Exactly solvable pieces for the spin-1/2 Heisenberg model on a five-coordinated tetragonal net, J = (−1, 1, 3/4)

Spins 1/2 sit on an infinite five-coordinated tetragonal net. Its 3D cell has eight sites (A1 to A8), and A6(−1,0,0) is A6 shifted by (−1,0,0) cells. Each cell's 20 bonds form three symmetry classes:
class 1, J₁ = −1: A1–A5, A2–A6(−1,0,0), A3–A7(0,−1,0), A4–A8 (making dimers)
class 2, J₂ = 1: A1–A2, A1–A2(0,1,0), A3–A4, A3–A4(1,0,0), A5–A6, A5–A6(0,1,0), A7–A8, A7–A8(1,0,0) (making chains)
class 3, J₃ = 3/4: A1–A4(0,1,−1), A1–A8(0,0,−1), A2–A3, A2–A7, A3–A6, A4–A5(−1,−1,1), A5–A8(1,0,−1), A6–A7 (making squares)
H = Σ J Sᵢ·Sⱼ counts each bond once, with ħ = 1. Bound the ground-state energy per site, e.

Decimal bounds are rounded outwards (lower ones down, upper ones up). Gaps and percentages come from the printed numbers.

Let cₖ be the mean of ⟨S·S⟩ over class k. The classes have 1/2, 1 and 1 bonds per site, so e = −(1/2)c₁ + c₂ + (3/4)c₃. An operator inequality on a small piece, averaged over its symmetry copies, constrains c₁, c₂ and c₃ in any state. Minimizing e under such constraints gives a lower bound. A piece's sites are numbered as listed, and a sum of spins shares its letter with its quantum number.

Single bonds allow −3/4 ≤ c₁, c₂, c₃ ≤ 1/4, so e ≥ −23/16, with the optimum c = (1/4, −3/4, −3/4).

Stars.
(a) On the three-arm star {A1, A2, A2(0,1,0), A8(0,0,−1)}, K = S₂+S₃+S₄ and T = S₁+K give S₁·K = (1/2)T(T+1) − (1/2)K(K+1) − 3/8, with minimum −5/4 at (K, T) = (3/2, 1) (next −3/4 at (1/2, 0), then 1/4 at (1/2, 1)). Its bonds 1–2, 1–3 (class 2) and 1–4 (class 3) give 2c₂ + c₃ ≥ −5/4, which the last optimum's −9/4 violates.
(b) On the four-arm star {A1, A2, A2(0,1,0), A8(0,0,−1), A4(0,1,−1)}, K = S₂+S₃+S₄+S₅ and T = S₁+K give S₁·K = (1/2)T(T+1) − (1/2)K(K+1) − 3/8, with minimum −3/2 at (K, T) = (2, 3/2) (next −1 at (1, 1/2), then 0 at (0, 1/2)). Its bonds 1–2, 1–3 (class 2) and 1–4, 1–5 (class 3) give 2c₂ + 2c₃ ≥ −3/2, which the last optimum's −3 violates.
By c₁ ≤ 1/4, (a) and (b), e = (1/2)(−c₁) + (1/4)(2c₂ + c₃) + (1/4)(2c₂ + 2c₃) ≥ −1/8 − 5/16 − 3/8 = −13/16, now at c = (1/4, −1/2, −1/4).

Complete multipartite pieces.
(c) On the square {A1, A5(−1,0,0), A8(0,0,−1), A4(0,1,−1)} (opposite corners first), K = S₁+S₂, L = S₃+S₄ and T = K+L give K·L = (1/2)T(T+1) − (1/2)L(L+1) − (1/2)K(K+1), with minimum −2 at (K, L, T) = (1, 1, 0) (next −1 at (1, 1, 1)). Its four bonds of class 3 give 4c₃ ≥ −2, which the last optimum's −1 satisfies.
They gain nothing, as c = (1/4, −1/2, −1/4) still satisfies the one inequality kept for these pieces.

Trial states give upper bounds.
Put A2, A4, A6 and A8 down and A1, A3, A5 and A7 up in every cell. Then 0 of 4, 8 of 8 and 8 of 8 bonds are antiparallel, so c = (1/4, −1/4, −1/4) and e ≤ −9/16 = −0.5625.
On each antiparallel bond, with i up and j down, now apply exp(−2iθ SˣᵢSʸⱼ), and write s = sin θ, u = cos θ. These gates commute, and a partner of spin S shortens a site's mean spin by u^(2S). Summing 2S over a site's partners gives m = 4. With g = uᵐ⁻¹, a gated bond's ⟨S·S⟩ is multiplied by gᵢgⱼ + s(gᵢ + gⱼ), and any other's by u^(2S) for each partner that its ends don't share:
  c₁ = (1/4)u⁸
  c₂ = −(1/4)u⁶ − (1/2)su³
  c₃ = −(1/4)u⁶ − (1/2)su³
At s = 0.21, c ≈ (0.2087, −0.3165, −0.3165) and e ≤ −0.6582.

Each row keeps the pieces above it, except in the last column. Gaps run from the exact fractions above to the −0.6582 of the gated state, relative to its magnitude.
pieces added | inequalities kept for these pieces (the strongest for each left side) | e ≥ | gap | e ≥ from these and single bonds
single bonds | 6 | −1.4375 | 118% | −1.4375
stars | 13 | −0.8125 | 23% | −0.8125
complete multipartite pieces | 1 | −0.8125 | 23% | −1.2500
The last column also rests on:
  for complete multipartite pieces, e = (1/2)(−c₁) + c₂ + (3/16)(4c₃) ≥ −1/8 − 3/4 − 3/8 = −5/4
Of the inequalities kept in all rows together, eleven aren't printed above, as no bound in the table needs them.

So −0.8125 ≤ e ≤ −0.6582. The gated state leaves slack 0.0413 in c₁ ≤ 1/4, 0.3005 in (a) and 0.2340 in (b). Multiplied by 1/2, 1/4 and 1/4, that is 13%, 49% and 38% of the gap of 0.1543. With e ≤ −0.6582, the inequalities above force c₁ ≥ −0.059; c₂ ≤ −0.158; c₃ ≥ −0.500.

Varying J₂ alone also uses:
  2c₂ ≥ −1, from equal weights on the two-arm star {A1, A2, A2(0,1,0)}
The bound is then a broken line:
J₂ | optimal c | e ≥
0 to 3/4 | (1/4, −1/4, −1/2) | −1/2 − (1/4)J₂
3/4 to 2 | (1/4, −1/2, −1/4) | −5/16 − (1/2)J₂